An exciton in a square quantum well in a magnetic field

An electron and a hole with m_h/m_e = 4 lie between hard walls at z = 0 and 0.25. With p their relative momentum in the plane and r their distance, H = ½(p + A)² − 0.4∂²/∂z_e² − 0.1∂²/∂z_h² − 1/r, and A = 2.5(−y, x), in effective atomic units. In the continuum, enclose E, the lowest level with L_z = 0 that is even about the midplane, measured from 8π² + 2.5.

Bounds are rounded outwards (lower ones down, upper ones up), with the costs Δ rounded down, and θ and the lowest K up. Percentages come from the printed bounds, and the one after “at most” is rounded up.

With ρ the distance in the plane, 1/r ≤ 1/ρ, and dropping the diamagnetic term gives the two-dimensional level n = 1/2, E ≥ −2 − 2.5, the last term being B(L_z − 1)/2.

Subband n is sin(nπz/0.25). The next six pairs of electron and hole subbands of even parity, (1, 3), (2, 2), (1, 5), (2, 4), (3, 1) and (3, 3), cost 8/5, 3, 24/5, 27/5, 32/5 and 8 times 8π² more than the lowest, or at least Δ = 126, 236, 378, 426, 505 and 631. Hydrogen's ground state and the diamagnetic inequality give ⟨1/r⟩ ≤ √(2⟨K⟩) for the whole kinetic energy K. The ratio of that bound to K's excess over the threshold falls as K grows. So in the higher subbands it is greatest at their lowest K, about 208, where it's √416/126 ≤ θ = 0.17. So 0.83Δ is left after the attraction. Let V(ρ) be the elements of 1/r from the lowest subband, with V₁ the diagonal one. Keeping that subband alone, the planar well of depth V₁ bounds E from above. Completing a square with each higher subband's remaining cost gives the deeper well W = V₁ + ΣV²/(0.83Δ), which bounds it from below. The table shows three of the V. Its W sums five, unrounded, and charges the rest of the variance to the sixth Δ.
ρ | 1/ρ | V₁ | V to (1, 3) | V to (2, 2) | V to (1, 5) | variance of 1/r | W | 1.01/ρ − 0.35 + 3.125ρ²
0.01 | 100 | 32.1 | −6.7 | 13 | −0.14 | 650 | 34.2 | 101
0.02 | 50.0 | 24.1 | −4.2 | 7.9 | −0.13 | 180 | 24.8 | 50.2
0.03 | 33.3 | 19.7 | −2.9 | 5.4 | −0.12 | 69 | 20.0 | 33.3
0.05 | 20.0 | 14.5 | −1.6 | 2.9 | −0.099 | 17 | 14.6 | 19.9
0.08 | 12.5 | 10.4 | −0.78 | 1.4 | −0.069 | 3.5 | 10.4 | 12.3
0.1 | 10.0 | 8.75 | −0.52 | 0.92 | −0.053 | 1.5 | 8.76 | 9.78
0.2 | 5.00 | 4.78 | −0.11 | 0.19 | −0.016 | 0.062 | 4.79 | 4.83
0.4 | 2.50 | 2.47 | −0.017 | 0.029 | −0.0029 | 0.0015 | 2.47 | 2.68
0.6 | 1.67 | 1.66 | −0.0053 | 0.0090 | −9.5e-4 | 1.4e-4 | 1.66 | 2.46
1 | 1.00 | 0.998 | −0.0012 | 0.0020 | −2.1e-4 | 6.9e-6 | 0.998 | 3.79
The last column is proved to exceed W, so E ≥ −2.5 + 0.35 − 1.01²/(2·0.5²) ≥ −4.20. The mean squared separation along z is 0.0625·(1/6 − 1/π²) ≈ 0.00408, so far out V₁ ≈ 1/ρ − 0.00204/ρ³.

Fine staircases put V₁'s level between −3.0714 and −3.0665, so E ≤ −3.0665. All the V² add up to the variance of 1/r in the lowest subband, so W's sum can stop after a few terms, with the remainder charged to the next Δ:
terms | next Δ | lower | gap/binding | seconds
0 | 126 | −3.1007 | 1.1% | 0.5
1 | 236 | −3.0880 | 0.70% | 0.5
2 | 378 | −3.0843 | 0.58% | 0.6
3 | 426 | −3.0835 | 0.55% | 0.6
5 | 631 | −3.0819 | 0.50% | 0.5
So one subband misses at most 0.51% of the binding energy, which is taken at the upper bound. The staircases' own error is 32% of the last gap.

The one-subband state has ⟨ρ⟩ ≈ 0.416 and ⟨V₁⟩ ≈ 3.62, and ⟨V²⟩/Δ is 0.24/126 ≈ 0.0019 for (1, 3), 0.84/236 ≈ 0.0036 for (2, 2), 6.2e-4/378 ≈ 1.6e-6 for (1, 5), 0.083/426 ≈ 1.9e-4 for (2, 4) and 0.24/505 ≈ 4.8e-4 for (3, 1) (uncertified).

Scaling the width, with each E measured from its own subband:
width | θ | lower | upper | gap/binding
0.075 | 0.049 | −3.46522 | −3.46175 | 0.10%
0.15 | 0.097 | −3.27614 | −3.26861 | 0.23%
0.2 | 0.13 | −3.1726 | −3.1614 | 0.35%
0.25 | 0.17 | −3.0819 | −3.0665 | 0.50%
0.3 | 0.2 | −3.0015 | −2.9811 | 0.68%